When does the well (2 + r)e^(−r) first bind in the s wave? Pointwise and averaged bounds

Take H = −∇² − g v(r) (ħ = 1, mass ½) in the continuum in three dimensions, with v(r) = (2 + r)e^(−r). Bound states with ℓ = 0 appear at g = g₁, g₂, …. Write the radial function at zero energy as f/r, and bound g₁ by iterating from f₀ = 1. Compare the start 1 − e^(−r), and the case of v multiplied by e^(−r).

Bounds are rounded outwards (lower ones down, upper ones up), and Temple's parameter ρ is rounded down. Errors and gaps come from the printed numbers.

Let h = Gf be the bounded solution of −h″ = v f with h(0) = 0. G has a positive kernel and eigenvalues 1/gⱼ, so g₁ lies between the extremes of f/Gf for any positive f (Collatz–Wielandt). Put fₙ₊₁ = Gfₙ.

v f₀ = (2 + r)e^(−r)
f₁ = 4 − (4 + r)e^(−r)
f₀/f₁ has its minimum 1/4 = 1/4 = 0.25 at r = ∞, and diverges at r = 0.
v f₁ = (8 + 4r)e^(−r) − (8 + 6r + r²)e^(−2r)
f₂ = 97/8 − (16 + 4r)e^(−r) + (31/8 + 2r + r²/4)e^(−2r)
f₁/f₂ has its minimum 4/(97/8) = 32/97 ≈ 0.32990 at r = ∞, and has its maximum, from the slopes, 3/(25/4) = 12/25 = 0.48 at r = 0.
v f₂ = (97/4 + 97r/8)e^(−r) − (32 + 24r + 4r²)e^(−2r) + (31/4 + 63r/8 + 5r²/2 + r³/4)e^(−3r)
f₃ = 2807/81 − (97/2 + 97r/8)e^(−r) + (31/2 + 8r + r²)e^(−2r) − (134/81 + 281r/216 + r²/3 + r³/36)e^(−3r)
f₂/f₃ has its minimum (97/8)/(2807/81) = 7857/22456 ≈ 0.34988 at r = ∞, and has its maximum, from the slopes, (25/4)/(460/27) = 135/368 ≈ 0.36685 at r = 0. Then f₄ is found in the same way, but not written out.

G is symmetric, so aᵢ₊ⱼ = ∫₀^∞ v fᵢ fⱼ dr depends only on i + j, and each aₖ/aₖ₊₁ is a Rayleigh quotient above g₁.
a₀ = 2 + 1 = 3
a₁ = 8 + 4 − 4 − 3/2 − 1/4 = 25/4 = 6.25, a₀/a₁ = 12/25 = 0.48
a₂ = 97/4 + 97/8 − 16 − 6 − 1 + 31/12 + 7/8 + 5/27 + 1/54 = 460/27 ≈ 17.03704, a₁/a₂ = 135/368 ≈ 0.3668478
a₃ = 659791/13824 ≈ 47.72794, a₂/a₃ = 235520/659791 ≈ 0.3569615
a₄ = 725042803/5400000 ≈ 134.2672, a₃/a₄ ≈ 0.3554699

Temple's inequality needs a number ρ ≤ g₂. Here Tr G = ∫ r v dr = 4, so g₁ ≤ a₁/a₂ ≤ 0.3669 gives g₂ ≥ 1/(4 − 1/0.3669) ≥ 0.784. With ρ = 0.784, g₁ ≥ (ρaₖ₊₁ − aₖ)/(ρaₖ₊₂ − aₖ₊₁) if the numerator is positive, and k = 0 gives about 1.90000/7.10704. The row for fₙ gives the extremes of fₙ₋₁/fₙ, and then Temple's lower and Rayleigh's upper bound from the unrounded moments up to a₂ₙ, each pair with its relative gap.

iterate | least ratio | greatest | gap/g₁ | Temple | Rayleigh | gap/g₁
f₁ | 0.250 | none | open | 0.267 | 0.367 | 28%
f₂ | 0.329 | 0.480 | 43% | 0.35423 | 0.35547 | 0.35%
f₃ | 0.3498 | 0.367 | 4.8% | 0.355134 | 0.3551717 | 0.011%
f₄ | 0.3541 | 0.3570 | 0.82% | 0.35516101 | 0.35516221 | 0.00034%

A validated node count gives 0.355161888 < g₁ < 0.355161889, and g₂ ≈ 1.968. Measured from the middle of that interval, the last step divided the least ratio's error by 5.0 and Rayleigh's by 31. Knowing g₂ ≥ 1.96 would raise Temple's bound at f₂ to 0.355139, and cut its error from 0.26% to 0.0064%.

Starting instead from f₀ = 1 − e^(−r):
v f₀ = (2 + r)e^(−r) − (2 + r)e^(−2r)
f₁ = 13/4 − (4 + r)e^(−r) + (3/4 + r/4)e^(−2r)
f₀/f₁ has its minimum 1/(13/4) = 4/13 ≈ 0.30769 at r = ∞, and has its maximum, from the slopes, 1/(7/4) = 4/7 ≈ 0.57143 at r = 0.
v f₁ = (13/2 + 13r/4)e^(−r) − (8 + 6r + r²)e^(−2r) + (3/2 + 5r/4 + r²/4)e^(−3r)
f₂ = 677/72 − (13 + 13r/4)e^(−r) + (31/8 + 2r + r²/4)e^(−2r) − (5/18 + 19r/108 + r²/36)e^(−3r)
f₁/f₂ has its minimum (13/4)/(677/72) = 234/677 ≈ 0.34564 at r = ∞, and has its maximum, from the slopes, (7/4)/(503/108) = 189/503 ≈ 0.37575 at r = 0.
a₀ = 2 + 1 − 2 − 1/2 + 2/3 + 1/9 = 23/18 ≈ 1.277778
a₁ = 13/2 + 13/4 − 29/4 − 37/16 − 1/4 + 19/6 + 29/36 + 5/54 − 3/8 − 5/64 − 1/128 = 12239/3456 ≈ 3.541377, a₀/a₁ = 4416/12239 ≈ 0.3608138
a₂ = 42957827/4320000 ≈ 9.943941, a₁/a₂ = 15298750/42957827 ≈ 0.3561342
So a₁/a₂ gives g₁ ≤ 0.35614, an error of 0.28% instead of 3.3%, and f₁/f₂ lies between 0.3456 and 0.376, a gap of 8.6% instead of 43%.

For v multiplied by e^(−r), from f₀ = 1:
v f₀ = (2 + r)e^(−2r)
f₁ = 3/4 − (3/4 + r/4)e^(−2r)
f₀/f₁ has its minimum 1/(3/4) = 4/3 ≈ 1.3333 at r = ∞, and diverges at r = 0.
v f₁ = (3/2 + 3r/4)e^(−2r) − (3/2 + 5r/4 + r²/4)e^(−4r)
f₂ = 217/512 − (9/16 + 3r/16)e^(−2r) + (71/512 + 3r/32 + r²/64)e^(−4r)
f₁/f₂ has its minimum (3/4)/(217/512) = 384/217 ≈ 1.7696 at r = ∞, and has its maximum, from the slopes, (5/4)/(61/128) = 160/61 ≈ 2.6230 at r = 0.
a₀ = 1 + 1/4 = 5/4 = 1.25
a₁ = 3/4 + 3/16 − 3/8 − 5/64 − 1/128 = 61/128 = 0.4765625, a₀/a₁ = 160/61 ≈ 2.622951
a₂ = 1663/6912 ≈ 0.2405961, a₁/a₂ = 3294/1663 ≈ 1.980758
a₃ = 1180493/9437184 ≈ 0.1250895, a₂/a₃ = 6811648/3541479 ≈ 1.923391
a₄ ≈ 0.06533760, a₃/a₄ ≈ 1.914511
Tr G = 3/4 = 0.75 and g₁ ≤ a₁/a₂ ≤ 1.981 allow ρ = 4.07. Temple's quotient at f₂ is about 0.268518/0.140834, so the moments give 1.9066 ≤ g₁ ≤ 1.9146, while f₁/f₂ lies between 1.76 and 2.63. These gaps are 0.42% and 45% of the node count's g₁ ≈ 1.913.